LiHe⁴⁺ at a bond length of 0.6: finding a lower bound with a short, complete proof

An electron moves around two fixed nuclei on the z axis: A, of charge 3, at z = −0.3, and B, of charge 2, at z = 0.3. Its distances are a from A and b from B. E is the ground-state energy. In atomic units, without the constant Coulomb energy between A and B,
  H = −∇²/2 + V, with V = −3/a − 2/b.
A large variational calculation gives a computed E, which guides the searches but is not used in the proofs. The task is to prove a lower bound without a basis set, and to find an upper bound.

Use the prolate spheroidal coordinates λ = 5(a + b)/3 and μ = 5(a − b)/3, and let p = λ² − μ², so that λ ≥ 1, −1 ≤ μ ≤ 1 and V = 10μ/(3p) − 50λ/(3p). The lowest state is unique and has no nodes, so it is a function of λ and μ. With Δ = ∇²,
  |∇λ|² = 100(λ² − 1)/(9p), |∇μ|² = 100(1 − μ²)/(9p), ∇λ·∇μ = 0, Δλ = 200λ/(9p), Δμ = −200μ/(9p).

The local energy of φ = exp(−S) is
  W = Hφ/φ = V + ΔS/2 − |∇S|²/2.
For any state ψ of this form, integration by parts gives ⟨ψ|H − W|ψ⟩ = ∫|∇ψ − ψ∇φ/φ|²/2 ≥ 0, so E ≥ inf W (Barta's inequality). Here S must be finite inside the region. It may have cusps, but no kink across a surface, which would add a delta function to W. To be checked by hand, the proof must be short, so allow at most 20 terms in the numerator of W minus a constant, as one fraction in λ and μ. Limits are for ε → 0⁺. Proved bounds are rounded outwards, the window comes from the printed bounds, and its percentage is rounded up.

A beam search adds simple terms to S one at a time, within that limit, with constants sized from the variational calculation. At each step it keeps up to three forms of S, judged by their gap to the computed E and the length of the numerator, and in all it tries about 100. The steps below retrace the winning form, and show in hindsight that all but the last fall short of the final bound. Each new term is compared with others that are picked afterwards, from those that do clearly worse, or from the best few of those that are too long for the search.

Start with S = αλ + βμ, for which
  W = −50α²(λ² − 1)/(9p) − 50β²(1 − μ²)/(9p) + 50(2α − 3)λ/(9p) + 10(3 − 10β)μ/(9p).
A search over simple configurations finds a few that bound inf W from above.
  At λ = 1, μ = ε − 1 (at A), εW tends to C₁ = 50α/9 + 50β/9 − 10, which must not be negative.
  At λ = 1 + ε, μ = 1 (at B), εW tends to C₂ = 50α/9 − 50β/9 − 20/3, which must not be negative.
  At λ = 2, μ = 1 (on the axis, 0.30 from B), W is W₁ = −50α²/9 + 200α/27 − 100β/27 − 10.
So inf W ≤ W₁ + 7C₁/6 + C₂/2 = −50α²/9 + 50α/3 − 25 = −25/2 − 25(2α − 3)²/18. Whatever the coefficients, that is at most −12.5.

Some candidates for a term γf, with all the coefficients optimized (computed):
  f | terms in the numerator | best γ | inf W
  μ⁶ | 11 | −0.073 | −9.9
  μ⁴/λ² | 15 | −0.24 | −10.2
  μ²/(0.5 + μ²) | 21 | −0.37 | −10.7
  μ² | 7 | −0.23 | −8.4
  ln(0.5 + μ²) | 13 | −0.23 | −9.2
Another candidate within the limit, ln(4 − μ), does better at this step. But the winning form has f = μ², for which Δf = 200(1 − 3μ²)/(9p), so that S = αλ + βμ + γμ² and
  W = 100γ(1 − μ²)/(9p) − 50α²(λ² − 1)/(9p) + 50(2α − 3)λ/(9p) + 10(3 − 10β)μ/(9p) − 200γμ²/(9p) − 50(1 − μ²)(β + 2γμ)²/(9p).
A search over simple configurations finds a few that bound inf W from above.
  At λ = 1.5, μ = −0.5 (0.30 from A), W is W₁ = −125α²/36 − 25β²/12 + 25βγ/6 − 25γ²/12 + 25α/3 + 25β/9 + 25γ/18 − 40/3.
  At λ = 2, μ = −1 (on the axis, 0.30 from A), W is W₂ = −50α²/9 + 200α/27 + 100β/27 − 200γ/27 − 110/9.
  At λ = 1.5, μ = 1 (on the axis, 0.15 from B), W is W₃ = −50α²/9 + 40α/3 − 80β/9 − 160γ/9 − 52/3.
So inf W ≤ 20W₁/27 + W₂/6 + 5W₃/54 = −325α²/81 − 125β²/81 + 250βγ/81 − 125γ²/81 + 700α/81 + 50β/27 − 50γ/27 − 365/27 = −8750/1053 − 25(13α − 14)²/1053 − 5(5β − 5γ − 3)²/81. Whatever the coefficients, that is at most −8.3.

Some candidates for a term δf, with all the coefficients optimized (computed):
  f | terms in the numerator | best δ | inf W
  μ⁶ | 13 | no gain (meaning under about 1% of what is left to gain)
  ln(5 + λ² − μ²) | 28 | 0.22 | −8.35
  λμ² | 13 | no gain
  ln(2 − μ) | 13 | 0.70 | −8.29
  μ³ | 9 | −0.035 | −8.22
The winning form has f = μ³, for which Δf = 200(μ − 2μ³)/(3p), so that S = αλ + βμ + γμ² + δμ³ and
  W = 100γ(1 − μ²)/(9p) − 50α²(λ² − 1)/(9p) + 50(2α − 3)λ/(9p) + 10(3 − 10β)μ/(9p) + 100δμ(1 − μ²)/(3p) − 200γμ²/(9p) − 100δμ³/(3p) − 50(1 − μ²)(β + 2γμ + 3δμ²)²/(9p).
A search over simple configurations finds a few that bound inf W from above.
  At λ = 1.5, μ = 2/3 (0.25 from B), W is W₁ = −50α²/13 − 200β²/117 − 1600βγ/351 − 1600βδ/351 − 3200γ²/1053 − 6400γδ/1053 − 3200δ²/1053 + 120α/13 − 160β/39 − 80γ/39 + 160δ/117 − 164/13.
  At λ = 1.5, μ = −0.5 (0.30 from A), W is W₂ = −125α²/36 − 25β²/12 + 25βγ/6 − 25βδ/8 − 25γ²/12 + 25γδ/8 − 75δ²/64 + 25α/3 + 25β/9 + 25γ/18 − 25δ/6 − 40/3.
  At λ = 2, μ = −1 (on the axis, 0.30 from A), W is W₃ = −50α²/9 + 200α/27 + 100β/27 − 200γ/27 + 100δ/9 − 110/9.
  At λ = 1.5, μ = 0.5 (0.30 from B), W is W₄ = −125α²/36 − 25β²/12 − 25βγ/6 − 25βδ/8 − 25γ²/12 − 25γδ/8 − 75δ²/64 + 25α/3 − 25β/9 + 25γ/18 + 25δ/6 − 35/3.
So inf W ≤ 9W₁/50 + 51W₂/100 + 21W₃/100 + W₄/10 = −7445α²/1872 − 985β²/624 + 277βγ/312 − 3403βδ/1248 − 3403γ²/1872 + 701γδ/3744 − 37795δ²/29952 + 19423α/2340 + 919β/780 − 1681γ/1560 + 453δ/520 − 12484/975, which is concave. Whatever the coefficients, that is at most −8.16.

Some candidates for a term ηf, with all the coefficients optimized (computed):
  f | terms in the numerator | best η | inf W
  ln(5 + λ − μ) | 27 | −0.71 | −8.178
  ln(λ) | 11 | −0.085 | −8.090
  μ⁵ | 12 | no gain
  λ² | 11 | no gain
  λμ² | 16 | no gain
The winning form has f = ln(λ), for which Δf = 100(1/λ² + 1)/(9p), so that S = αλ + βμ + γμ² + δμ³ + η ln(λ).
The optimum has α ≈ 1.16, β ≈ 0.369, γ ≈ −0.229, δ ≈ −0.0338 and η ≈ −0.0851. To leave room to round the coefficients, aim for E ≥ −8.1.

Round the coefficients to fractions one at a time, optimizing the rest again. Repeat with larger denominators, and keep the shortest proof found. With S = 1.16λ + 0.37μ − 0.228μ² − 0.032μ³ − 0.084 ln(λ),
  p(V + 8.1) = 81λ²/10 − 50λ/3 + 10μ/3 − 81μ²/10
  pΔS/2 = −7/(15λ²) − 7/15 + 116λ/9 − 38/15 − 233μ/45 + 38μ²/5 + 32μ³/15
  p|∇S|²/2 = 50(29/25 − 21/(250λ))²(λ² − 1)/9 + 50(1 − μ²)(37/100 − 57μ/125 − 12μ²/125)²/9
The variables separate, as p(W + 8.1) = F + G with
  F = −1603/(3750λ²) − 406/(375λ) + 78409/11250 − 3032λ/1125 + 281λ²/450
  G = −38/15 − 83μ/45 − μ²/2 + 32μ³/15 − 50(1 − μ²)(37/100 − 57μ/125 − 12μ²/125)²/9
Numerically, F is lowest near λ = 1.00, at 3.38889, and G near μ = −0.66, at −3.38824. As p > 0, it is enough to prove F ≥ 3.3886 and G ≥ −3.3886.
Clearing the denominators of F,
  N = 45000λ²(F − 3.3886) = −19236 − 48720λ + 161149λ² − 121280λ³ + 28100λ⁴
Put λ = 1 + w, with w ≥ 0. Then
  N = 13 + 22138w − 34091w² − 8880w³ + 28100w⁴
Rounding each coefficient down gives N ≥ Q, where
  Q = 13 + 22000w − 35000w² − 8900w³ + 28000w⁴
    Its terms come closest to cancelling near w = 0.79, so try simple squares, including some that are small there, and choose among them by linear programming:
    = 5w(260 + 207w)(4 − 5w)² + 13 + 1200w + 440w² + 2125w⁴
Clearing the denominators of G,
  M = 45000(3.3886 + G) = 4262 + 1360μ − 22499μ² − 10248μ³ + 31920μ⁴ + 21888μ⁵ + 2304μ⁶
Put μ = 2v − 1, with 0 ≤ v ≤ 1. Then
  M = 2987 − 32900v + 61780v² + 278976v³ − 687360v⁴ + 258048v⁵ + 147456v⁶
    Its terms come closest to cancelling near v = 0.78, so try simple squares, including some that are small there, and choose among them by linear programming:
    = (3 − 22v + 24v²)²(313 + 1500v + 768v²)/3 + 20(1 − 7v + 7v²)²(102 + 245v) + 8 + 32v + 104v²/3 + 164v³ + 16v⁴ + 284v⁵
In the final forms, every term is a product of squares and of factors that are nonnegative in the allowed ranges, so W ≥ −8.1 everywhere, and E ≥ −8.1.

For an upper bound, try ψ = P exp(−S), with S = αλ and P a polynomial. With the parameters optimized (computed), a constant polynomial gives −7.7204.
For one more term in it, 10 candidates are tried. The best, and a few of those that do clearly worse, would give:
  μ: −7.9176
  μ²: −7.8046
  λμ²: −7.7926
  μ³: −7.8131
  λ³: −7.7215
Keep μ.
The other nine are tried for the next term, and are listed in the same way:
  λμ²: −8.0155
  μ²: −8.0319
  λ²: −7.9184
Keep μ².

Take S = 9λ/8 and P = 10 − 4μ + 3μ². By the variational principle E ≤ ⟨WP² + |∇P|²/2⟩/⟨P²⟩, where ⟨X⟩ is the mean of X with weight exp(−2S). Here
  W = V + ΔS/2 − |∇S|²/2 = 5(135 − 80λ + 64μ − 135λ²)/(96p)
  P² = 100 − 80μ + 76μ² − 24μ³ + 9μ⁴
  |∇P|²/2 = 200(4 − 12μ + 5μ² + 12μ³ − 9μ⁴)/(9p)
The volume element is proportional to λ² − μ², with μ from −1 to 1 and λ from 1 to ∞. Every integrand is then a polynomial times exp(−kλ), and the integrals Aₙ of λⁿ exp(−kλ) obey Aₙ = A₀ + nAₙ₋₁/k.
With the exact means, ⟨P²⟩ ≈ 123.319 and ⟨WP² + |∇P|²/2⟩ ≈ −990.378, which proves E ≤ −8.0310.

Together, −8.1 ≤ E ≤ −8.0310, a window of 0.069. The continuum starts at 0, so the state is bound, and the window is at most 0.86% of its binding energy.